Energy bounds for the spin-½ Heisenberg chain with bonds from the substitution A → ABAB, B → AA

An infinite chain has spins Sₙ of length ½ (ħ = 1). A bond of type A adds −Sₙ·Sₙ₊₁ to H, and one of type B adds Sₙ·Sₙ₊₁. The letters are those of the infinite word that A → ABAB, B → AA generates. Bound the ground-state energy per site, e.

Bounds are rounded outwards (lower ones down, upper ones up). Gaps come from the printed bounds.

The word begins ABABAAABABAAABABABABABAB. The letter counts transform by [[2, 2], [2, 0]], with leading eigenvalue 1 + √5, so A and B have frequencies (−1 + √5)/2 and (3 − √5)/2. Counting longer words in the substituted ones gives theirs likewise. Share each term equally among the windows of three spins that hold it. H is the sum of the windows' operators, so e is at least the mean of their lowest levels.

bonds | frequency | operator | lowest level
AA | −2 + √5 | −0.5 S₁·S₂ − 0.5 S₂·S₃ | −0.25
AB | (3 − √5)/2 | −0.5 S₁·S₂ + 0.5 S₂·S₃ | −√3/4 ≈ −0.43301
BA | (3 − √5)/2 | 0.5 S₁·S₂ − 0.5 S₂·S₃ | −√3/4 ≈ −0.43301

So e ≥ −0.3899.

On four spins equal shares give −0.3915. Shares may depend on the word, if they still add up along the chain. These optimized and rounded ones do better:

bonds | frequency | operator | lowest level
AAA | (−2 + √5)/2 | −S₂·S₃ | −0.25
AAB | (−2 + √5)/2 | −S₂·S₃ + 0.5 S₃·S₄ | (1 − 2√7)/8 ≈ −0.5364
ABA | (3 − √5)/2 | 0 | 0
BAA | (−2 + √5)/2 | 0.5 S₁·S₂ − S₂·S₃ | (1 − 2√7)/8 ≈ −0.5364
BAB | (5 − 2√5)/2 | 0.5 S₁·S₂ − S₂·S₃ + 0.5 S₃·S₄ | −√3/2 ≈ −0.8660

So e ≥ −0.3848.

On five spins equal shares give −0.3797. These optimized and rounded ones do better:

bonds | frequency | operator | lowest level
AAAB | (−2 + √5)/2 | 0 | 0
AABA | (−2 + √5)/2 | −0.5 S₁·S₂ − 0.8 S₂·S₃ + 0.5 S₃·S₄ − 0.2 S₄·S₅ | −0.6471
ABAA | (−2 + √5)/2 | −0.2 S₁·S₂ + 0.5 S₂·S₃ − 0.8 S₃·S₄ − 0.5 S₄·S₅ | −0.6471
ABAB | (5 − 2√5)/2 | −0.2 S₁·S₂ + 0.4 S₂·S₃ − 0.3 S₃·S₄ + 0.1 S₄·S₅ | −0.4168
BAAA | (−2 + √5)/2 | 0 | 0
BABA | (5 − 2√5)/2 | 0.1 S₁·S₂ − 0.3 S₂·S₃ + 0.4 S₃·S₄ − 0.2 S₄·S₅ | −0.4168

So e ≥ −0.3728.

From above, cut the chain into blocks in symmetrized ground states, so that cut bonds average to zero. For example, open blocks have ground energies −0.250 for A, −0.750 for B, −0.750 for AAA, −1.105 for AAB, −1.073 for ABA and −1.573 for BAB. Optimized cuts give e ≤ −0.315 for blocks of up to 2 spins, −0.337 for 4, −0.346 for 6, −0.349 for 8, −0.352 for 10, −0.3544 for 12 and −0.3556 for 14. With up to six, the main blocks are BAAAB (45% of the spins), BABAB (26%) and BABAA (18%). After 6 substitutions A and B become blocks of 1344 and 832 spins that tile the chain with the frequencies of A and B. On them, matrix-product states of bond dimension 16 have energies of at most −486.22 and −301.74, so the mean energy over the mean length gives e ≤ −0.3620.

In the optimized lower bounds below, each window may pass to the next any operator on their common spins, which can beat the shares printed above. A gap is the distance to −0.3620, as a fraction of |e| ≈ 0.3620.

spins | words | equal shares | gap | optimized | gap | time
3 | 3 | −0.3899 | 7.7% | −0.3899 | 7.7% | 0.05 s
4 | 5 | −0.3915 | 8.1% | −0.3847 | 6.3% | 0.1 s
5 | 6 | −0.3797 | 4.9% | −0.3725 | 2.9% | 0.2 s
6 | 7 | −0.377 | 4.1% | −0.36501 | 0.83% | 0.3 s
7 | 8 | −0.375 | 3.6% | −0.3635 | 0.41% | 0.6 s
8 | 10 | −0.3727 | 3.0% | −0.3631 | 0.30% | 4 s

Hence −0.3631 ≤ e ≤ −0.3620. The lower bound comes from the optimized windows of eight spins in this table, by a separate certificate that is not printed.